A renormalized lower bound for the spin-1 Heisenberg chain with a field along z

Each site n ∈ ℤ has a spin Sₙ of length 1 (ħ = 1), and

H = Σₙ [Sₙ·Sₙ₊₁ − 2 Sᶻₙ].

Bound the ground-state energy per site, e, by consistent marginals that a matrix-product tensor compresses.

Bounds are rounded outwards (lower ones down, upper ones up). Gaps come from the printed numbers.

Turning every second spin by π about z makes the summand −SˣₙSˣₙ₊₁ − SʸₙSʸₙ₊₁ + SᶻₙSᶻₙ₊₁ − 2 Sᶻₙ, and all below is in that frame. Take the matrix-product state with A(+) = [[8, 4], [−4, 2]], A(0) = [[−8, 3], [−3, −2]] and A(−) = [[3, −3], [3, −3]]. On the entries 11, 12, 22 of a symmetric M, its transfer map M → ΣAMAᵀ is [[137, −2, 34], [1, −11, 11], [34, −22, 17]], with leading eigenvalue 145.78. Contracting with the left and right fixed points [[0.794, −0.020], [−0.020, 0.206]] and [[0.794, 0.020], [0.020, 0.206]] (shown rounded) gives ⟨SˣₙSˣₙ₊₁⟩ = 0.6314, ⟨SʸₙSʸₙ₊₁⟩ = 0.2671, ⟨SᶻₙSᶻₙ₊₁⟩ = 0.0072 and ⟨Sᶻₙ⟩ = 0.4010, so e ≤ −1.6933. Bond dimension χ = 48 gives e ≤ −1.7184. The best product state found has −1.5000, which puts the correlation energy at about 0.2184. Gaps to −1.7184, in brackets below, are fractions of that.

Minimizing the energy over density matrices of a window whose left and right marginals agree gives e ≥ −2.00001 on 2 sites (129%), −1.854 on 3 (62%), −1.771 on 4 (24%) and −1.760 on 5 (19%), the last in 2 s.

Beyond four sites, keep only ω = (1⊗W⊗1)ρ(1⊗W⊗1)ᵀ, of side 9χ², where W sends the inner spins to the product of their matrices: ++ → [[48, 40], [−40, −12]], +0 → [[−76, 16], [26, −16]], +− → [[36, −36], [−6, 6]], 0+ → [[−76, −26], [−16, −16]], 00 → [[55, −30], [30, −5]], 0− → [[−15, 15], [−15, 15]], −+ → [[36, 6], [36, 6]], −0 → [[−15, 15], [−15, 15]], −− → [[0, 0], [0, 0]], and so on. If R and L multiply in one more spin's matrix on the right and on the left, the next length's ω′ ⪰ 0 has tr_right ω′ = (1⊗R)ω(1⊗R)ᵀ and tr_left ω′ = (L⊗1)ω(L⊗1)ᵀ. The state is also averaged over the rotation by π about z, which the four-site ρ must respect. The true state meets all these conditions whatever the tensor, so each entry below is a lower bound on e. A column ends when it stalls, closes the gap or grows costly.

sites | side of ρ | the tensor above | a χ = 3 tensor with energy −1.7121
6 | 729 | −1.749 (14%), 0.2 s | −1.745 (12%), 1 s
8 | 6561 | −1.741 (10%), 0.4 s | −1.735 (7.6%), 3 s
12 | 3¹² | −1.737 (8.5%), 0.6 s | −1.7272 (4.0%), 7 s
16 | 3¹⁶ | −1.737 (8.5%), 0.9 s | −1.7258 (3.4%), 13 s
24 | 3²⁴ | −1.737 (8.5%), 1 s | −1.7251 (3.1%), 30 s

Compression leaves a gap of 0.0067 at best in this table, 6.2 times smaller than the 0.0416 of five full sites. A random χ = 2 tensor gives −1.750 (14%) on 12 sites. Altogether −1.7251 ≤ e ≤ −1.7184. The lower bound comes from the table's entry for 24 sites and χ = 3, and the upper from the state with χ = 48, by separate certificates that are not printed.

uncertified mean, in the turned frame | optimum on 24 sites, χ = 3 | a trial state of large χ
SˣₙSˣₙ₊₁ | 0.4654 | 0.4685
SʸₙSʸₙ₊₁ | 0.4529 | 0.4436
SᶻₙSᶻₙ₊₁ | −0.0526 | −0.0445
Sᶻₙ | 0.3770 | 0.3809